The magnetization curve of the spin-3/2 XXZ sawtooth chain with single-ion anisotropy

Each cell n ∈ ℤ has spins aₙ and bₙ of length 3/2 (ħ = 1), and

H = H₀ − h Sᶻ_total, with H₀ = Σₙ [aˣₙbˣₙ + aʸₙbʸₙ + bˣₙaˣₙ₊₁ + bʸₙaʸₙ₊₁ + 2 [aᶻₙbᶻₙ + bᶻₙaᶻₙ₊₁ + aᶻₙaᶻₙ₊₁ + (aᶻₙ)² + (bᶻₙ)²] + aˣₙaˣₙ₊₁ + aʸₙaʸₙ₊₁].

Bound M, the ground state's Sᶻ per cell, for h ≥ 0.

Bounds on energies, M and h are rounded outwards (lower ones down, upper ones up). Widths come from the printed bounds.

Let e(h) be the ground-state energy per cell. At h = 10.5, the translates of

K = aˣ₁bˣ₁ + aʸ₁bʸ₁ + bˣ₁aˣ₂ + bʸ₁aʸ₂ + 2 aᶻ₁bᶻ₁ + 2 bᶻ₁aᶻ₂ + aˣ₁aˣ₂ + aʸ₁aʸ₂ + 2 aᶻ₁aᶻ₂ + (aᶻ₁)² + (aᶻ₂)² + 2 (bᶻ₁)² − 5.25 aᶻ₁ − 5.25 aᶻ₂ − 10.5 bᶻ₁

add up to H. The lowest sectors of K begin at −10.772 for total Sᶻ = ½ (12 states), −14.135 for 3/2 (10), −14.9642 for 5/2 (6) and −13.25 for 7/2 (3). So e(10.5) ≥ −14.965.

Below, L ≤ e comes in the same way from clusters of up to five spins, with the best added operator that cancels between translates. These are separate certificates, which are not printed, and L(10.5) = −14.343 improves on the bound from K. A matrix-product state with ⟨H₀⟩ ≤ ε and magnetization m (both rounded safely) gives e ≤ U = ε − hm, rounded up. Reversing all spins shows that M ≥ 0 for h > 0. A ground state at h is a trial state at h′, so (h′ − h)M ≤ U(h) − L(h′), and the best h′ on each side gives the last column. A cluster certificate proves M = 3 for h > 19.001.

h | ε | m | U | L | proved M
0 | −2.4327 | 0 | −2.4327 | −2.518 | within ±0.32
1.5 | −2.0024 | 0.4999 | −2.7522 | −2.904 | 0.15 to 0.60
3 | −1.8796 | 0.5437 | −3.5107 | −3.652 | 0.40 to 0.83
4.5 | −0.096 | 1 | −4.596 | −4.743 | 0.62 to 1.44
6 | 2.0206 | 1.4293 | −6.5552 | −6.744 | 1.20 to 1.65
7.5 | 3.1618 | 1.5986 | −8.8277 | −9.024 | 1.38 to 1.82
9 | 4.5971 | 1.7726 | −11.3563 | −11.556 | 1.55 to 2.00
10.5 | 6.2986 | 1.947 | −14.1449 | −14.343 | 1.72 to 2.15
12 | 7.9374 | 2.0922 | −17.169 | −17.359 | 1.88 to 2.31
13.5 | 10.0533 | 2.2582 | −20.4324 | −20.623 | 2.04 to 2.46
15 | 12.4292 | 2.425 | −23.9458 | −24.116 | 2.21 to 2.60
16.5 | 14.8106 | 2.5763 | −27.6983 | −27.841 | 2.38 to 2.76
18 | 17.5712 | 2.736 | −31.6768 | −31.834 | 2.55 to 2.89
19.5 | 22.5 | 3 | −36 | −36 | 3

The trial magnetization rises at every step of this grid until it saturates.

At h = 9, the rows 7.5 and 10.5 give (−9.024 + 11.3563)/1.5 ≤ M ≤ (−11.3563 + 14.343)/1.5. That interval depends on the cluster (a run of sites in the order a₁, b₁, a₂, …) as follows.

best of up to three clusters of each length, by the sum of both L | L(7.5) | L(10.5) | M(9) | width, as a part of saturation | time
a₁b₁a₂ | −9.679 | −14.965 | 1.11 to 2.41 | 43% | 0.2 s
a₁…b₂ | −9.624 | −14.958 | 1.15 to 2.41 | 42% | 0.6 s
first table (up to 5 spins) | −9.024 | −14.343 | 1.55 to 2.00 | 15% | 5 s

The rounded table can't prove an exactly flat plateau, but it limits how wide one can be. A state of magnetization M has ⟨H₀⟩ ≥ L + hM for every row of the first table. To be a ground state it must lie at or below every trial energy, which is possible only between the fields listed here for chosen values of M.

M | ⟨H₀⟩ ≥ | lowest h | highest h
0 | −2.518 | 0 | (−2.0024 + 2.518)/0.4999 ≤ 1.04
1 | −0.243 | (−0.243 + 1.8796)/(1 − 0.5437) ≥ 3.58 | (2.0206 + 0.243)/(1.4293 − 1) ≤ 5.28
2 | 6.657 | (6.657 − 4.5971)/(2 − 1.7726) ≥ 9.05 | (10.0533 − 6.657)/(2.2582 − 2) ≤ 13.16